Three-index conditions on a few orbitals: HCCS with C1–C2 at 2.5 Å, (9e, 8o)

The model geometry is linear, with these bond lengths in Å: C1–S 1.61; C1–C2 1.24; C2–H 1.08. From there C1–C2 is set to 2.5 Å, the pieces moving rigidly. H is the Coulomb Hamiltonian of 9 electrons in the 8 natural orbitals of a ²B₂ CASSCF/cc-pVDZ solution, with 10 inner orbitals (8 a₁, 1 b₁, 1 b₂) kept full. This finite model is defined by its integrals in double precision, and its lower bounds say nothing about the continuum.

Orbitals (C2v labels; main atomic weights):
1 (a₁): σ(C1–C2); C1 2s 67%, C1 2p 21%
2 (b₂), 3 (b₁): π(C1–S); S 3p 71%, C1 2p 28%
4 (a₁): σ on C2; C2 2s 63%, C2 2p 25%
5 (b₂): C2 2pπ
6 (b₁): mixed π; C1 2p 50%, C2 2p 29%
7 (b₂): π*(C1–S); C1 2p 72%, S 3p 28%
8 (b₁): π*(C1–C2); C2 2p 67%, C1 2p 22%

The determinant Φ with occupations |22221000⟩ and unpaired spins up lies at −473.5499 hartree. E is H's lowest doublet eigenvalue, in millihartree (mEh) from there, and −E will be called the correlation energy. On which orbitals must T1 and T2′ be imposed to mend the DQG lower bound?

Energy bounds are rounded outwards (lower ones down, upper ones up). The gaps and percentages that follow come from the printed numbers.

⟨H⟩ is linear in the one- and two-electron density matrices (the moments), so its minimum under conditions that every state obeys is a lower bound, here certified in interval arithmetic. The minimizing moments are called the optimum. With annihilators a, occupations n = a†a and their total N, ⟨B†B⟩ ≥ 0 for any linear combination B of monomials aa (D), a†a† (Q) or a†a (G). For aaa (T1) or a†aa (T2), the three-electron terms cancel in ⟨B†B + BB†⟩ ≥ 0. T2′ is ⟨B†B + CC†⟩ ≥ 0, where C is of type a†aa and B adds single annihilators to it. With S_z = S = 1/2, the sum rules are ⟨X(N↑ − 5)⟩ = ⟨X(N↓ − 4)⟩ = ⟨XS₊⟩ = 0 for X = 1 or a†a.

Full CI (602 ²B₂ functions) gives a state Ψ with the leading weights |22221000⟩ 0.875, |21121110⟩ 0.019, |22201002⟩ 0.018, |20221020⟩ 0.015, |22201101⟩ 0.013, |22021200⟩ 0.0079 and occupations 1.961, 1.933, 1.932, 1.909, 1.000, 0.093, 0.089, 0.083. Ψ proves E ≤ −98.323 and is numerically exact, so a lower bound's gap to that is its own slack. DQG gives E ≥ −110.20 in 0.5 s, a gap of 11.877 mEh, or 12% of the correlation energy.

Restricted to k orbitals, T1 and T2′ are matrices with one row for each operator, or C(2k,3) + 2k C(2k,2) + 2k rows. The DQG optimum, with (uncertified) occupations 1.934, 1.915, 1.913, 1.872, 1.001, 0.139, 0.123, 0.103, violates them by over 10⁻⁵ on 10 of the 28 pairs, 43 of the 56 triples and 69 of the 70 quadruples of orbitals. An eigenvalue is the least value of a condition's mean square over B with coefficients of norm 1. Each line below adds the conditions on one of the most violated sets to DQG, or on all sets of a size at once, as separate matrices.
orbitals | rows | lowest eigenvalue | E ≥ | DQG gap closed
{4,5} | 32 | −0.0096 | −110.06 | 1.2%
{3,7} | 32 | −0.0070 | −110.16 | 0.3%
{1,4,5} | 116 | −0.019 | −109.12 | 9.1%
{1,3,7} | 116 | −0.015 | −109.89 | 2.6%
{1,2,3} | 116 | −0.014 | −109.75 | 3.8%
{2,4,6,8} | 288 | −0.025 | −110.01 | 1.6%
{1,4,5,7} | 288 | −0.023 | −108.09 | 18%
{4,5,6,8} | 288 | −0.021 | −109.42 | 6.6%
{1,2,3,4} | 288 | −0.021 | −109.16 | 8.8%
all pairs | 896 | – | −109.92 | 2.4%
all triples | 6496 | – | −107.69 | 21%

Now grow the best of those quadruples, 1 [σ(C1–C2)], 4 [σ on C2], 5 [C2 2pπ] and 7 [π*(C1–S)], by adding each time the orbital that exposes the lowest eigenvalue. The DQG optimum violates T1 on the set. For B = a₇↓a₅↓a₁↓ (braces are anticommutators), {B†, B} = n₁↓n₅↓n₇↓ + (1−n₁↓)(1−n₅↓)(1−n₇↓) = 1 − n₁↓ − n₅↓ − n₇↓ + n₁↓n₅↓ + n₁↓n₇↓ + n₅↓n₇↓ has the mean 0.010 in Ψ, but −0.004 in that optimum.
The DQG optimum violates T2′ on the set. Take B₁ = a†₄↓a₅↓a₁↑ and B₂ = a†₄↓a₅↓a₄↑.
rounded mean of | Ψ | DQG
{B₁†, B₁} = n₁↑(1−n₄↓)n₅↓ + (1−n₁↑)n₄↓(1−n₅↓) = n₄↓ − n₁↑n₄↓ + n₁↑n₅↓ − n₄↓n₅↓ | 0.014 | 0.025
{B₂†, B₂} = n₄↑(1−n₄↓)n₅↓ + (1−n₄↑)n₄↓(1−n₅↓) | 0.005 | 0.001
{B₁†, B₂} = [(1−n₄↓)n₅↓ − n₄↓(1−n₅↓)]a†₁↑a₄↑ = −(n₄↓ − n₅↓)a†₁↑a₄↑ | 0.006 | 0.014
In the last column the cross term's size exceeds the Cauchy–Schwarz limit √(0.025×0.001) = 0.005. For B = B₁ − 2B₂, ⟨B†B + BB†⟩ = 0.025 + 4×0.001 − 4×0.014 = −0.027, against 0.010 in Ψ. With 288 rows on {1,4,5,7} (0.7 s), E ≥ −108.09: 18% of the DQG gap is closed.

Adding orbital 2, 3, 6 or 8 would expose an eigenvalue of −0.020, −0.016, −0.012 or −0.0097, so 2 [π(C1–S)] is next. The previous optimum violates T1 on the enlarged set. For B = a₇↓a₅↓a₂↓, {B†, B} = n₂↓n₅↓n₇↓ + (1−n₂↓)(1−n₅↓)(1−n₇↓) = 1 − n₂↓ − n₅↓ − n₇↓ + n₂↓n₅↓ + n₂↓n₇↓ + n₅↓n₇↓ has the mean 0.001 in Ψ, but −0.005 in that optimum.
The previous optimum violates T2′ on the enlarged set. Take B₁ = a†₁↓a₄↑a₂↑ and B₂ = a†₂↓a₄↑a₁↑.
rounded mean of | Ψ | optimum
{B₁†, B₁} = (1−n₁↓)n₂↑n₄↑ + n₁↓(1−n₂↑)(1−n₄↑) = n₁↓ − n₁↓n₂↑ − n₁↓n₄↑ + n₂↑n₄↑ | 0.015 | 0.026
{B₂†, B₂} = n₁↑(1−n₂↓)n₄↑ + (1−n₁↑)n₂↓(1−n₄↑) | 0.032 | 0.001
{B₁†, B₂} = −[n₄↑ + (1−n₄↑)]a†₂↑a†₂↓a₁↓a₁↑ = −a†₂↑a†₂↓a₁↓a₁↑ | −0.010 | −0.015
In the last column the cross term's size exceeds the Cauchy–Schwarz limit √(0.026×0.001) = 0.005. For B = B₁ + 2B₂, ⟨B†B + BB†⟩ = 0.026 + 4×0.001 − 4×0.015 = −0.030, against 0.103 in Ψ. With 580 rows on {1,2,4,5,7} (1 s), E ≥ −106.62: 30% of the DQG gap is closed.

Adding orbital 3, 6 or 8 would expose an eigenvalue of −0.021, −0.0075 or −0.0072, so 3 [π(C1–S)] is next. The previous optimum violates T1 on the enlarged set. Take B₁ = a₇↓a₅↑a₃↓ and B₂ = a₅↓a₅↑a₃↓.
rounded mean of | Ψ | optimum
{B₁†, B₁} = n₃↓n₅↑n₇↓ + (1−n₃↓)(1−n₅↑)(1−n₇↓) = 1 − n₃↓ − n₅↑ − n₇↓ + n₃↓n₅↑ + n₃↓n₇↓ + n₅↑n₇↓ | 0.0360 | 0.0437
{B₂†, B₂} = n₃↓n₅↑n₅↓ + (1−n₃↓)(1−n₅↑)(1−n₅↓) | 0.0004 | 0.0000
{B₁†, B₂} = [n₃↓n₅↑ − (1−n₃↓)(1−n₅↑)]a†₇↓a₅↓ = −(1 − n₃↓ − n₅↑)a†₇↓a₅↓ | −0.0025 | −0.0040
In the last column B₂ has a mean square of about zero, which by Cauchy–Schwarz leaves no room for such a cross term. For B = B₁ + 7B₂, ⟨B†B + BB†⟩ = 0.0437 + 49×0.0000 − 14×0.0040 = −0.0123, against 0.0206 in Ψ.
The previous optimum violates T2′ on the enlarged set. Take B₁ = a†₃↓a₇↓a₁↓ and B₂ = a†₃↑a₇↑a₁↓.
rounded mean of | Ψ | optimum
{B₁†, B₁} = n₁↓(1−n₃↓)n₇↓ + (1−n₁↓)n₃↓(1−n₇↓) = n₃↓ − n₁↓n₃↓ + n₁↓n₇↓ − n₃↓n₇↓ | 0.018 | 0.003
{B₂†, B₂} = n₁↓(1−n₃↑)n₇↑ + (1−n₁↓)n₃↑(1−n₇↑) | 0.018 | 0.002
{B₁†, B₂} = −[n₁↓ + (1−n₁↓)]a†₃↑a†₇↓a₇↑a₃↓ = −a†₃↑a†₇↓a₇↑a₃↓ | −0.003 | −0.009
In the last column the cross term's size exceeds the Cauchy–Schwarz limit √(0.003×0.002) = 0.002. For B = B₁ + B₂, ⟨B†B + BB†⟩ = 0.003 + 0.002 − 2×0.009 = −0.013, against 0.030 in Ψ. With 1,024 rows on {1,2,3,4,5,7} (1.5 s), E ≥ −105.24: 42% of the DQG gap is closed.

Adding orbital 6 or 8 would expose an eigenvalue of −0.017 or −0.013, so 6 [mixed π] is next. With 1,652 rows on {1,2,3,4,5,6,7} (3.4 s), E ≥ −103.73: 54% of the DQG gap is closed.

Orbital 8 [π*(C1–C2)] comes last. With 2,496 rows on {1,2,3,4,5,6,7,8} (8.2 s), E ≥ −98.786: 96% of the DQG gap is closed, and 0.463 mEh (0.47% of the correlation energy) is left.

Leaving one orbital out loses part of the full gain, from DQG to T1 and T2′ on all orbitals:
orbital | occupation in Ψ | E ≥ | share of the full gain lost
1 [σ(C1–C2)] | 1.961 | −105.78 | 61%
2 [π(C1–S)] | 1.933 | −103.83 | 44%
3 [π(C1–S)] | 1.932 | −103.81 | 44%
4 [σ on C2] | 1.909 | −103.67 | 43%
5 [C2 2pπ] | 1.000 | −99.685 | 7.9%
6 [mixed π] | 0.093 | −104.64 | 51%
7 [π*(C1–S)] | 0.089 | −104.20 | 47%
8 [π*(C1–C2)] | 0.083 | −103.73 | 43%

So 7 of the 8 orbitals, with 66% of the rows, bring 57% of what all 8 gain.